How much frustration a ferromagnet on a six-coordinated trigonal net survives, J = (−1, J₂)

Spins 1/2 sit on an infinite six-coordinated trigonal net. Its 3D cell has three sites (A1 to A3), and A2(−1,0,1) is A2 shifted by (−1,0,1) cells. Each cell's nine bonds form two symmetry classes:
class 1, J₁ = −1: A1–A2, A1–A2(−1,0,1), A1–A3(−1,0,0), A1–A3(0,1,0), A2–A3, A2–A3(0,1,−1) (making a connected net)
class 2, J₂ > 0: A1–A1(1,0,0), A2–A2(0,0,1), A3–A3(0,1,0) (making chains)
H = Σ J Sᵢ·Sⱼ counts each bond once, with ħ = 1. Bound J₂*, the largest J₂ at which the fully polarized state is a ground state.

Bounds are rounded outwards (lower ones down, upper ones up). Gaps and percentages come from the printed bounds.

Let p₁, p₂ average the singlet projector Π = 1/4 − S·S by class. A cell's energy exceeds the polarized state's by 6p₁ − 3J₂p₂. Three spins obey aΠ₁₂ + bΠ₂₃ ≥ Π₁₃/(1/a + 1/b) for a, b > 0, like conductances in series. The path A1–A3(0,1,0)–A2(0,0,1)–A1(1,0,0) spans a class-2 bond. Sharing each ferromagnetic coupling among that path's symmetry copies gives 2/3 to each of its three class-1 bonds. So J₂* ≥ 1/(3 × 3/2) = 2/9.

To test a magnon, tilt the spins by small angles proportional to u = 0, 1, 1 on A1, A2, A3, changing sign with each step along the second or third axis. A bond's Π is then proportional to (Δu)², and by class Σ(Δu)² is 4 × 1² = 4 and 2 × 2² = 8. So J₂* ≤ 4/8 = 1/2 = 0.5.

Each of these optimized states lies below the polarized one for J₂ over its entry, by interval arithmetic.
state | J₂* ≤
six unentangled spins, repeated by (1,1,0) (1,0,−1) (0,1,−1), with p₂ = 0.50 | 0.501
one 12-site cluster, repeated by (1,1,−2) (1,0,1) (0,1,1), with p₂ = 0.57 | 0.461
one 6-site cluster joined by one 4-site and one 2-site gate, repeated by (1,1,0) (1,0,−1) (0,1,−1), with p₂ = 0.60 | 0.440
A search for compact bound states of two, three or four magnons found none that beats one magnon.

Spread the coefficients of 6p₁ − 3J₂p₂ over a cluster to make an operator W, perhaps with added terms whose weights cancel over equivalent places. If W ≥ 0, then summing its symmetry copies shows that no state lies below the polarized one, so J₂* ≥ J₂. Here are six of 47 clusters tried with tuned weights, each the best trade-off of bound and simplicity in its size range, except V, picked as a weaker contrast:
I, a square with two of its 14 neighbours: A1, A2, A2(0,0,1), A1(1,0,0), A3, A3(0,1,0)
II, A1 with five of its six neighbours and two further sites: A1, A2(−1,0,1), A3(−1,0,0), A3(0,1,0), A2, A1(1,0,0), A2(0,0,1), A3
III, A1 with its six neighbours and four further sites: A1, A1(1,0,0), A1(−1,0,0), A2, A3(−1,0,0), A3(0,1,0), A2(−1,0,1), A3, A2(−1,0,0), A2(0,0,1), A3(−1,1,0)
IV, a class-2 bond with nine of its ten neighbours and two further sites: A1, A1(1,0,0), A2(0,0,1), A3(0,1,0), A3, A2, A2(−1,0,1), A3(−1,0,0), A3(1,1,0), A2(1,0,0), A1(2,0,0), A2(1,0,1), A3(1,0,0)
V, A1 with four of its six neighbours and eight further sites: A1, A2, A3(−1,0,0), A3(0,1,0), A2(−1,0,1), A3, A2(−1,0,0), A2(0,0,1), A3(−1,1,0), A2(0,1,0), A3(−1,0,1), A3(0,1,−1), A2(−1,−1,1)
VI, a hexagon with eight of its 20 neighbours: A1, A2, A3, A1(0,−1,0), A1(−1,−1,0), A3(−1,0,0), A2(−1,−1,1), A2(−1,−1,0), A3(−1,−1,0), A2(−1,0,0), A2(−1,0,1), A1(−1,0,0), A3(−1,1,0), A3(0,1,0)
The table has the best J₂ at which a search by Newton's method certified each, to 0.001, with the number of free weights in brackets.
cluster | sites | equal weights | tuned weights | added pair terms | added four-site terms | gap relative to 0.440 | seconds
I | 6 | 0.267 | none free | none free | none free | 39% | 0.3
II | 8 | 0.228 | 0.275 (4) | 0.286 (8) | 0.292 (28) | 34% | 0.5
III | 11 | 0.302 | 0.312 (3) | 0.318 (6) | 0.334 (23) | 24% | 5
IV | 13 | 0.261 | 0.312 (9) | 0.321 (26) | not run | 27% | 13
V | 13 | 0.133 | 0.222 (2) | 0.280 (9) | not run | 36% | 4
VI | 14 | 0.290 | 0.316 (21) | 0.331 (73) | not run | 25% | 50

At J₂ = 0.31, number the sites of III from 1 to 11 and share out these weights evenly:
Π, class 1, total 6: 3 over 1–4, 1–5, 1–6, 1–7; 1 over 2–8, 2–10, 3–9, 3–11; 2 over 4–8, 5–9, 6–10, 7–11
Π, class 2, total −0.93: −0.5 over 1–2, 1–3; −0.43 over 4–10, 5–11, 6–8, 7–9
Interval Cholesky factorization proves W ≥ 0.0012 outside the polarized multiplet, where it vanishes, so J₂* ≥ 0.31. The table's 0.312 comes from a separate certificate at that J₂, with the weights tuned to seven decimals.

The best lower bound is the table's entry for III with added four-site terms, whose certificate isn't printed. So 0.334 ≤ J₂* ≤ 0.440. Cluster III closes 51% of the distance from 2/9 to 0.440. The softest single magnon found would put the threshold at 0.500, which the state of one 6-site cluster joined by one 4-site and one 2-site gate proves too high by at least 0.060.